Power iteration with two-sided bounds for a lattice exciton on an open chain of three sites

The bonds ⟨ij⟩ are 1–2, 2–3. An electron hops with amplitude −t and a hole with −t′. They have energy U on the same site and V on bonded sites. Enclose the lowest eigenvalue E₀ for
  (a) t = 1; t′ = 4; U = −3; V = 0
  (b) t = 1; t′ = 2; U = −2; V = 0
  (c) t = 2; t′ = 3; U = −3; V = −2

Bounds are rounded outwards (lower ones down, upper ones up). Percentages come from the rounded numbers as printed.

(a) Let ψ depend on the particles' sites, in the order named. No off-diagonal element is positive, so by Perron–Frobenius some ground state is nonnegative and has every symmetry. Up to the site permutation (1 3), the amplitudes (with their weights) are ψ₁ on [1,1] (2), ψ₂ on [1,2] (2), ψ₃ on [1,3] (2), ψ₄ on [2,1] (2), ψ₅ on [2,2] (1). The weight w counts the configurations that share an amplitude. H is symmetric for the squared norm Σ wψ², and ⟨H⟩ = Σ wψ(Hψ)/Σ wψ². On the amplitudes, H acts as
  (Hψ)₁ = −3ψ₁ − 4ψ₂ − ψ₄
  (Hψ)₂ = −4ψ₁ − 4ψ₃ − ψ₅
  (Hψ)₃ = −4ψ₂ − ψ₄
  (Hψ)₄ = −ψ₁ − ψ₃ − 4ψ₅
  (Hψ)₅ = −2ψ₂ − 8ψ₄ − 3ψ₅

For any positive ψ, E₀ lies between the least and the greatest ratio Hψ/ψ (Collatz–Wielandt), taken entry by entry. A well-chosen constant minus H amplifies the ground state. Apply 2 − H repeatedly, removing common factors. Each row gives valid bounds, rounded outwards, with the first entry that sets each, and the best are kept:
ψ | Hψ | least ratio | greatest ratio
(1, 1, 1, 1, 1) | (−8, −9, −5, −6, −13) | −13.0000 (ψ₅) | −5.0000 (ψ₃)
(10, 11, 7, 8, 15) | (−82, −83, −52, −77, −131) | −9.6250 (ψ₄) | −7.4285 (ψ₃)
(102, 105, 66, 93, 161) | (−819, −833, −513, −812, −1437) | −8.9255 (ψ₅) | −7.7727 (ψ₃)
The last ψ has ⟨H⟩ = (−167076 − 174930 − 67716 − 151032 − 231357)/(20808 + 22050 + 8712 + 17298 + 25921) ≤ −8.3565.

Hence −8.9255 ≤ E₀ ≤ −8.3565, a gap of 11% of the trial energy's depth below the best unsymmetrized configuration (at −3). Numerically (uncertified) E₀ ≈ −8.4314, so the lower bound has 87% of the slack.

(b) Now
  (Hψ)₁ = −2ψ₁ − 2ψ₂ − ψ₄
  (Hψ)₂ = −2ψ₁ − 2ψ₃ − ψ₅
  (Hψ)₃ = −2ψ₂ − ψ₄
  (Hψ)₄ = −ψ₁ − ψ₃ − 2ψ₅
  (Hψ)₅ = −2ψ₂ − 4ψ₄ − 2ψ₅

Apply 1 − H repeatedly:
ψ | Hψ | least ratio | greatest ratio
(1, 1, 1, 1, 1) | (−5, −5, −3, −4, −8) | −8.0000 (ψ₅) | −3.0000 (ψ₃)
(6, 6, 4, 5, 9) | (−29, −29, −17, −28, −50) | −5.6000 (ψ₄) | −4.2500 (ψ₃)
(35, 35, 21, 33, 59) | (−173, −171, −103, −174, −320) | −5.4238 (ψ₅) | −4.8857 (ψ₂)
(208, 206, 124, 207, 379) | (−1035, −1043, −619, −1090, −1998) | −5.2718 (ψ₅) | −4.9759 (ψ₁)
The last ψ has ⟨H⟩ = −2222290/431491 ≤ −5.1502.

Hence −5.2718 ≤ E₀ ≤ −5.1502, a gap of 3.9% of the trial energy's depth below the best unsymmetrized configuration (at −2). Numerically E₀ ≈ −5.1567, so the lower bound has 95% of the slack.

(c) Now
  (Hψ)₁ = −3ψ₁ − 3ψ₂ − 2ψ₄
  (Hψ)₂ = −3ψ₁ − 2ψ₂ − 3ψ₃ − 2ψ₅
  (Hψ)₃ = −3ψ₂ − 2ψ₄
  (Hψ)₄ = −2ψ₁ − 2ψ₃ − 2ψ₄ − 3ψ₅
  (Hψ)₅ = −4ψ₂ − 6ψ₄ − 3ψ₅

Apply 1 − H repeatedly:
ψ | Hψ | least ratio | greatest ratio
(1, 1, 1, 1, 1) | (−8, −10, −5, −9, −13) | −13.0000 (ψ₅) | −5.0000 (ψ₃)
(9, 11, 6, 10, 14) | (−80, −95, −53, −92, −146) | −10.4286 (ψ₅) | −8.6363 (ψ₂)
(89, 106, 59, 102, 160) | (−789, −976, −522, −980, −1516) | −9.6079 (ψ₄) | −8.8474 (ψ₃)
The last ψ has ⟨H⟩ = (−140442 − 206912 − 61596 − 199920 − 242560)/(15842 + 22472 + 6962 + 20808 + 25600) ≤ −9.2865.

Hence −9.6079 ≤ E₀ ≤ −9.2865, a gap of 5.1% of the trial energy's depth below the best unsymmetrized configuration (at −3). Numerically E₀ ≈ −9.2994, so the lower bound has 96% of the slack.